Free energy of the spin-1 Ising antiferromagnet in a field on the square lattice

The infinite square lattice has a site at each integer (x,y). Bonds join sites that differ by (1,0) or (0,1). Each site has a spin σ = +1, 0 or −1. The Boltzmann weight has a factor (2/3)^(σᵢσⱼ) for each bond and 3^σᵢ for each site. Bound κ = lim Z^(1/N), where Z sums these weights on a rectangle of N sites with free boundaries. The free energy per site is −kT ln κ.

Bounds are rounded outwards (lower ones down, upper ones up). Gaps and percentages come from the printed numbers.

Let λₙ and μₙ be the growth factors of Z per row on an open strip and on a cylinder, with rows of n sites. Building Z column by column instead uses a matrix S that is symmetric, because the weights are mirror symmetric. Rayleigh's principle for S, with half of a strip as trial vector, gives κ^(n−m) ≥ λₙ/λₘ for odd m < n, and tr Sⁿ gives κⁿ ≤ μₙ for even n (Calkin–Wilf).

Each growth factor is the top eigenvalue of a transfer matrix T. Rows equivalent under spatial symmetry form one class. Entry (i, j) sums the weights of all rows of class j that can follow one of class i.

Strip of 1, on +, 0, −: 18T = [36 18 9; 54 18 6; 81 18 4] has the characteristic factor x³ − 58x² − 945x + 810, so λ₁ ≈ 3.9515.
Strip of 2, on ++, +0, +−, 00, 0−, −−: 1944T = [5184 7776 5832 1944 1944 324; 7776 9720 6318 1944 1620 216; 11664 12636 7857 1944 1404 144; 11664 11664 5832 1944 1296 144; 17496 14580 6318 1944 1080 96; 26244 17496 5832 1944 864 64] maps (6, 7, 9, 8, 10, 12) to (176904, 205902, 260469, 234360, 291402, 357384), so 260469/9 ≤ 1944λ₂ ≤ 357384/12. Numerically, λ₂ ≈ 15.062.
Cylinder of 2, joined both ways round, on ++, +0, +−, 00, 0−, −−: 11664T = [20736 46656 52488 11664 11664 1296; 31104 58320 56862 11664 9720 864; 46656 75816 70713 11664 8424 576; 46656 69984 52488 11664 7776 576; 69984 87480 56862 11664 6480 384; 104976 104976 52488 11664 5184 256] maps (28, 32, 40, 35, 42, 49) to (5134752, 5870448, 7351272, 6408432, 7732608, 9036592), so 6408432/35 ≤ 11664μ₂ ≤ 9036592/49. Numerically, μ₂ ≈ 15.740.

Each eigenvalue lies between a Rayleigh quotient and the largest ratio (Tv)ᵢ/vᵢ of a positive vector (Collatz–Wielandt), and what follows uses those enclosures unrounded, or the exact values. The table takes the best m, and gives the least gap so far in ln κ over the estimated entropy, Δ ≈ 0.955 per site.
n | m | κ ≥ | κ ≤ | gap/Δ | time
2 | 1 | 3.8116 | 3.9674 | 4.2% | <0.01 s
3 | 1 | 3.8365 | – | 3.5% | <0.01 s
4 | 3 | 3.8556 | 3.8614 | 0.16% | <0.01 s
5 | 3 | 3.8560 | – | 0.15% | <0.01 s
6 | 5 | 3.85640 | 3.85678 | 0.010% | <0.01 s
7 | 5 | 3.85641 | – | 0.010% | <0.01 s
8 | 7 | 3.856425 | 3.856457 | 0.00087% | 0.07 s
9 | 7 | 3.856425 | – | 0.00087% | 0.06 s
10 | 9 | 3.8564257 | 3.8564289 | 8.7×10⁻⁵% | 0.8 s
11 | 9 | 3.8564257 | – | 8.7×10⁻⁵% | 0.7 s
12 | 11 | 3.85642579 | 3.85642612 | 9.0×10⁻⁶% | 10 s

Parity matters here: λ₃/λ₂ = 3.8617 exceeds κ and μ₃^(1/3) = 3.834 is below κ. In ln κ, the row n = 4 lies 0.022% of Δ below the best lower bound and 0.13% above the best upper one, whereas the naive λ₄^(1/4) = 3.870 lies 0.37% above the upper.

Altogether 1.349740793 ≤ ln κ ≤ 1.349740879. Averaging each interaction independently, like Pauling, gives κ ≈ 13/3 × (452/507)² = 3.4442, whose logarithm lies 12% of Δ below the lower bound.